Anisotropic two-photon Rabi model: bounds on ⟨a†a⟩

A doublet (σz = ±1, σ₊ = σ₋† = |↑⟩⟨↓|) couples to an untruncated oscillator a. In units of a's quantum,
H = a†a + 0.25σz + 0.2(a²σ₊ + a†²σ₋) + 0.4(a†²σ₊ + a²σ₋).
Enclose ⟨a†a⟩ in the lowest of the states that H connects to |0,↓⟩ (no quanta).

Bounds are rounded outwards (lower ones down, upper ones up), and pivots are rounded down. Widths come from the printed numbers.

a²σ₊ annihilates |0,↓⟩, and a†²σ₊ and a†²σ₋ alternately generate |0,↓⟩, |2,↑⟩, |4,↓⟩, |6,↑⟩, |8,↓⟩, …. In this chain d(n) = ⟨n|H|n⟩ and β(n) = ⟨n−1|H|n⟩², counting sites from 0.
|4j,↓⟩: d(2j) = 4j − 0.25, β(2j) = 0.04(4j)(4j−1).
|4j+2,↑⟩: d(2j+1) = (4j+2) + 0.25 = 4j + 2.25, β(2j+1) = 0.16(4j+2)(4j+1).
Thus d = −0.25, 2.25, 3.75, 6.25, 7.75, 10.25, 11.75, 14.25, … and β = 0, 0.32, 0.48, 4.8, 2.24, 14.4, 5.28, 29.12, ….

The lowest state is a trial state for H + εa†a, whose lowest level therefore obeys E(ε) ≤ E(0) + ε⟨a†a⟩. So E(0) is needed from above, and E(±ε) from below. The state ψ = (100, −23, 5, −2) has Σψ² = 10558 and Σdψ² = −2500 + 1190.25 + 93.75 + 25 = −1191, and the links subtract 2(2300√0.32 + 115√0.48 + 10√4.8) ≥ 2805.3, so ⟨H⟩ ≤ (−1191 − 2805.3)/10558 ≤ −0.3785. Its own value of a†a, (1058 + 100 + 24)/10558 ≈ 0.112, is no bound.

For ε = 0.05, d(2j) = 4.2j − 0.25 and d(2j+1) = 4.2j + 2.35. For any weight q > 0, a link can lower the energy by at most qψ(n)² + (β/q)ψ(n−1)², by a completed square. So H ≥ diag R, with R(n) = d(n) − q(n) − β(n+1)/q(n+1) and q(0) = 0. The weights q(2j) = 0.64(4j) and q(2j+1) = 0.64(4j+2) give
R(2j) = 4.2j − 0.25 − 0.64(4j) − 0.25(4j+1) = 0.64j − 0.5,
R(2j+1) = 4.2j + 2.35 − 0.64(4j+2) − 0.0625(4j+3) = 1.39j + 0.8825.
Beyond site 3, R(n) ≥ R(4) = 0.78 ≥ x = −0.3737, so there the pivots of H − x, eliminated inwards by p(n) = d(n) − x − β(n+1)/p(n+1), are at least q(n). From q(4) = 5.12, rounding down:
p(3): 6.9237 − 2.24/5.12 → 6.4862
p(2): 4.3237 − 4.8/6.4862 → 3.5836
p(1): 2.7237 − 0.48/3.5836 → 2.5897
p(0): 0.1237 − 0.32/2.5897 → 0.0001
All are positive, so E(0.05) ≥ −0.3737.

For ε = −0.05, d(2j) = 3.8j − 0.25 and d(2j+1) = 3.8j + 2.15. The same q gives R(2j) = 0.24j − 0.5 and R(2j+1) = 0.99j + 0.6825. Beyond site 3, R(n) ≥ R(4) = −0.02 ≥ x = −0.3846, and from q(4) = 5.12:
p(3): 6.3346 − 2.24/5.12 → 5.8971
p(2): 3.9346 − 4.8/5.8971 → 3.1206
p(1): 2.5346 − 0.48/3.1206 → 2.3807
p(0): 0.1346 − 0.32/2.3807 → 0.0001
So E(−0.05) ≥ −0.3846.

Hence ⟨a†a⟩ ≥ (−0.3737 + 0.3785)/0.05 = 0.096 and ⟨a†a⟩ ≤ (−0.3785 + 0.3846)/0.05 = 0.122. With more digits in the energies, and ⟨a†a⟩ ≈ 0.108 as the scale:
last site kept | ε | lower | upper | width/⟨a†a⟩
1 | ±0.1 | 0.00 | 0.88 | 8.1
1 | ±0.01 | −0.80 | 1.00 | 17
1 | ±0.001 | −8.9 | 9.1 | 167
3 | ±0.1 | 0.09 | 0.42 | 3.1
3 | ±0.01 | 0.096 | 0.120 | 0.22
3 | ±0.001 | 0.00 | 0.22 | 2.0
9 | ±0.1 | 0.099 | 0.120 | 0.19
9 | ±0.01 | 0.1071 | 0.1092 | 0.019
9 | ±0.001 | 0.10807 | 0.10828 | 0.0019

The curvature −E″(0) ≈ 0.20 adds about 0.20|ε| to the width at small ε, while errors in the energies are divided by |ε|. From the row with last site 9 and ε = ±0.001, 0.10807 ≤ ⟨a†a⟩ ≤ 0.10828.